BH⁵⁺ at a bond length of 2, 3dπ state: a lower bound for an excited state, by cutting at its nodes

An electron moves around two fixed nuclei on the z axis: A, of charge 5, at z = −1, and B, of charge 1, at z = 1. The boron nucleus is A, not B. The electron's distances are a from A and b from B. In atomic units, without the constant Coulomb energy between A and B,
  H = −∇²/2 + V, with V = −5/a − 1/b.
Use the prolate spheroidal coordinates λ = (a + b)/2 and μ = (a − b)/2, and let p = λ² − μ², so that λ ≥ 1, −1 ≤ μ ≤ 1 and V = 4μ/p − 6λ/p. The eigenfunctions with angular momentum 1 about the axis can be taken to be (x + iy) times a function of λ times a function of μ. E is the energy of the one with no nodes in λ and one node in μ, named here by its united-atom limit. Numerically, E ≈ −1.92113 (computed). The task is to prove E ≥ −1.925 without a basis set.

With the factor x + iy taken out, 2p(H + 1.925) acts as the sum of
  L = −(λ² − 1)∂²/∂λ² − 4λ∂/∂λ + 3.85λ² − 12λ and
  M = −(1 − μ²)∂²/∂μ² + 4μ∂/∂μ + 8μ − 3.85μ².
Let F be L's eigenvalue with no nodes, and G be M's with one node. If −1.925 is replaced by a higher energy, F + G falls, because p > 0, and it vanishes at E. So the claim is that F + G ≥ 0. Numerically F ≈ −2.9454 and G ≈ 2.9681, so the two lower bounds can afford to lose 0.0227 between them.

To bound an eigenvalue with n nodes, cut the range at any n points. Vanishing there is n conditions, so by the min–max principle the eigenvalue is at least the lowest of the pieces' own lowest eigenvalues, for functions that vanish at the cuts. Nothing is lost if the cuts are at the true nodes. By Barta's inequality, a piece's lowest eigenvalue is at least the infimum of w = Lφ/φ, or Mφ/φ, for any smooth φ that is positive inside it. Take φ to be exp(−S) times a factor that vanishes at the cuts, with separate coefficients in S on each piece. Each round works on one variable, and first tries moving its cuts, if any are free to move. If there are none, or that wins back too little of the loss, it adds a term instead. The terms to try are drawn at random from a short list, with some constants sized from the computed mean of λ. They are judged by the total over the pieces, since moving the cuts can share out a gain. Optimized values are only computed. The losses come from the printed numbers, as does the final percentage, which is rounded up.

λ needs no cut.
On λ ≥ 1, with φ = exp(−αλ),
  w = −α²(λ² − 1) + (4α − 12)λ + 3.85λ².
The best choice is α ≈ 1.498, for which inf w ≈ −3.37.

First cut μ at the node of the united atom's spherical harmonic, μ = 0.
On −1 ≤ μ ≤ 0, with φ = −μ exp(−αμ),
  w = 2α(1 − μ²)/μ + 4 − α²(1 − μ²) + (8 − 4α)μ − 3.85μ².
The best choice is α ≈ 0.000, for which inf w ≈ −7.8.
On 0 ≤ μ ≤ 1, with φ = μ exp(−αμ),
  w = 2α(1 − μ²)/μ + 4 − α²(1 − μ²) + (8 − 4α)μ − 3.85μ².
The best choice is α ≈ 0.246, for which inf w ≈ 7.2.

Round 1. The bounds lose 0.42 on F and 11 on G, so work on G. The lowest piece is −1 ≤ μ ≤ 0. A piece's level rises as it shrinks, so adjust the cut numerically, towards equal bounds. Rounded, the new cut is at μ = −0.5, and inf w on the pieces is 1.48 and 1.48.

Round 2. The bounds lose 0.42 on F and 1.5 on G, so work on G. An attempt to move the cut gains little. The piece whose bound is furthest below its own computed level is −0.5 ≤ μ ≤ 1, where the best S is about 1.334μ, for which w is 3.2, 3.5, 3.4, 2.8 and 1.9 at μ = −0.4, −0.1, 0.3, 0.6 and 0.9. Try another term in S:
  term | inf w on each piece
  ln(1 + μ²) | 2.03, 2.90
  ln(2 + μ) | 2.06, 2.99
  μ³ | 2.06, 2.57
Keep ln(2 + μ), which has the highest total, so that S = αμ + β ln(2 + μ).

Round 3. The bounds lose 0.42 on F and 0.91 on G, so work on G. The lowest piece is −1 ≤ μ ≤ −0.5. A piece's level rises as it shrinks, so adjust the cut numerically, towards equal bounds. Rounded, the new cut is at μ = −0.526, and inf w on the pieces is 2.763 and 2.775.

Round 4. The bounds lose 0.42 on F and 0.21 on G, so work on F. The best S is about 1.5λ, for which w is −2.41, −3.25, −2.75, 11.27 and 94.59 at λ = 1.1, 1.6, 2.5, 4.9 and 9.7. Try another term in S:
  term | inf w
  ln(3 + λ) | −3.150
  1/(1 + λ) | −2.992
  ln(λ) | −3.011
  ln(1 + λ) | −3.003
Keep 1/(1 + λ), so that S = αλ + β/(1 + λ).

Round 5. The bounds lose 0.047 on F and 0.21 on G, so work on G. An attempt to move the cut gains little. The piece whose bound is furthest below its own computed level is −0.526 ≤ μ ≤ 1, where the best S is about 0.266μ + 2.2 ln(2 + μ), for which w is 5.01, 2.80, 2.91, 3.14 and 2.94 at μ = −0.4, −0.1, 0.2, 0.6 and 0.9. Try another term in S:
  term | inf w on each piece
  μ³ | 2.775, 3.016
  μ² | 2.785, 2.992
  1/(2 − μ) | 2.787, 2.995
Keep μ³, which has the highest total, so that S = αμ + β ln(2 + μ) + γμ³.

Round 6. The bounds lose 0.047 on F and 0.19 on G, so work on G. The lowest piece is −1 ≤ μ ≤ −0.526. A piece's level rises as it shrinks, so adjust the cut numerically, towards equal bounds. Rounded, the new cut is at μ = −0.5325, and inf w on the pieces is 2.9626 and 2.9612.

Round 7. The bounds lose 0.047 on F and 0.0069 on G, so work on F. The best S is about 1.752λ + 1.85/(1 + λ), for which w is −2.967, −2.964, −2.931, 0.941 and 32.985 at λ = 1.1, 1.6, 2.5, 4.9 and 9.7. Try another term in S:
  term | inf w
  ln(λ) | −2.9687
  ln(1 + λ) | −2.9461
  1/λ | −2.9559
  1/(3 + λ) | −2.9470
  ln(3 + λ) | −2.9538
Keep ln(1 + λ), so that S = αλ + β/(1 + λ) + γ ln(1 + λ).

The bounds are now about −2.9461 and 2.9612, whose sum is safely positive. So it is enough to prove F ≥ −2.954 and G ≥ 2.954. On each piece, try subsets of the terms, and keep the fewest that leave room for rounding. Round their coefficients one at a time, optimizing the rest again. With these rounded coefficients, each piece's inequality is one for a polynomial on an interval, and is proved by Bernstein subdivision:
  λ ≥ 1: φ = exp(−S) with S = 1.956λ + 0.6/(1 + λ) − ln(1 + λ) gives w ≥ −2.954
  −1 ≤ μ ≤ −0.5325: φ = (−0.5325 − μ) exp(−S) with S = 2.065μ − 1.1 ln(2 + μ) + 0.2μ³ gives w ≥ 2.954
  −0.5325 ≤ μ ≤ 1: φ = (0.5325 + μ) exp(−S) with S = 0.78μ + 1.16 ln(2 + μ) − 0.08μ³ gives w ≥ 2.954
Hence F + G ≥ 0, and E ≥ −1.925, which is within 0.21% of the computed E.